Effective mass along ∇z from the ground state's density, in a hexagonal lattice with space group P6̄m2

In the infinite continuum, H = −∇² + (∇²√ρ)/√ρ has ground state √ρ, where

ρ = 1 + 0.15 C₁ − 0.1 C₂
C₁ = sin x − sin y − sin(x − y)
C₂ = [sin x − sin y − sin(x − y)] cos z

The coordinates are the phases of the reciprocal basis vectors, in which ∇² = ∂x² + ∂x∂y + ∂y² + 0.5∂z². For small k along ∇z the lowest band is φ|k|². Bound φ = m/m*, which is also a mean-field condensate's superfluid fraction at this density.

Bounds are rounded outwards (lower ones down, upper ones up). Percentages come from the printed numbers.

For periodic u, the state √ρ exp(iκ(z + u)) has energy κ²J, where J = ⟨ρ|∇(z + u)|²⟩ is a mean over the cell. The best u is exact to order κ², so φ = min J/0.5. Subdividing the cell proves 0.35 ≤ ρ ≤ 1.65, so φ ≥ 0.35. By Cauchy–Schwarz, any conserved current also gives a lower bound. A uniform one gives φ ≥ 1/⟨1/ρ⟩ ≥ 0.95, and straight streamlines (Leggett) the mean of each line's harmonic mean, φ ≥ 0.99. At fixed z, ρ averages to 1, so no u(z) improves on φ ≤ 1.

Any u has a residual r = ∇·ρ∇(z + u), and correcting it would lower J by exactly ⟨r (−∇·ρ∇)⁻¹ r⟩. Replacing ρ there by its extremes puts the minimum between J − R/0.35 and J − R/1.65, where R = ⟨r (−∇²)⁻¹ r⟩. These nine waves are needed, with −∇²f = tf:

wave | t | mean square
f₁ = [sin x − sin y − sin(x − y)] sin z | 1.5 | 3/4
f₂ = sin z | 0.5 | 1/2
f₃ = [cos x + cos y + cos(x − y)] sin z | 1.5 | 3/4
f₄ = sin 2z | 2 | 1/2
f₅ = [cos x + cos y + cos(x − y)] sin 2z | 3 | 3/4
f₆ = [cos(2x − y) + cos(x − 2y) + cos(x + y)] sin z | 3.5 | 3/4
f₇ = [cos 2x + cos 2y + cos(2x − 2y)] sin z | 4.5 | 3/4
f₈ = [cos(2x − y) + cos(x − 2y) + cos(x + y)] sin 2z | 5 | 3/4
f₉ = [cos 2x + cos 2y + cos(2x − 2y)] sin 2z | 6 | 3/4

∇z·∇C₁ = 0 and ∇z·∇C₂ = −0.5 f₁. So u = 0 has r = 0.05 f₁ and R = 0.05²×(3/4)/1.5 ≈ 0.001250, giving 0.9928 ≤ φ ≤ 0.9985. Next vary u in f₁.

−∇·(C₁∇f₁) = (3/4) f₂ − f₃ + 2 f₆ − (5/4) f₇
−∇·(C₂∇f₁) = (3/4) f₄ − (3/4) f₅ + (5/4) f₈ − (3/4) f₉

With coefficient c₁, J = 0.5 − 0.075 c₁ + 1.125 c₁². Near its minimum, u = 0.033 f₁ has J ≈ 0.498750 and
r = 0.0005 f₁ − 0.0037125 f₂ + 0.00495 f₃ + 0.002475 f₄ − 0.002475 f₅ − 0.0099 f₆ + 0.0061875 f₇ + 0.004125 f₈ − 0.002475 f₉.
Then R ≈ 5.99×10⁻⁵ (its largest parts being 35% from f₆, 23% from f₂ and 20% from f₃), so 0.99715 ≤ φ ≤ 0.99743. The best u has the symmetry of ∇z·∇ρ, and all such waves up to a cutoff give:

symmetrized waves in u | J/0.5 ≤ | φ ≥ | φ ≤ | width/(1 − φ) | time
3 with t ≤ 1.5 | 0.99745 | 0.99723 | 0.99741 | 6.8% | 0.9 ms
7 with t ≤ 3.5 | 0.997392 | 0.997318 | 0.997377 | 2.2% | 0.6 ms
18 with t ≤ 7.5 | 0.9973634 | 0.9973601 | 0.9973627 | 0.099% | 0.8 ms
42 with t ≤ 13.5 | 0.99736202 | 0.99736181 | 0.99736197 | 0.0061% | 5 ms
98 with t ≤ 25.5 | 0.99736193 | 0.99736192 | 0.99736193 | 0.00038% | 2 ms

So 1.00264504 ≤ m*/m ≤ 1.00264506. Second order in ρ − 1 gives 1 − 0.001250/0.5, which is provably too high, by about 5.2% of 1 − φ. Along ∇x, φ lies in [0.97986, 0.97987], so that direction is heavier.

Changing the modulation gives:

ρ | second order | certified φ
1 + 0.075 C₁ − 0.05 C₂ | 0.99938 | [0.99936, 0.99937]
1 − 0.1 C₂ | 0.99750 | [0.99748, 0.99749]
1 + 0.15 C₁ | 1 | 1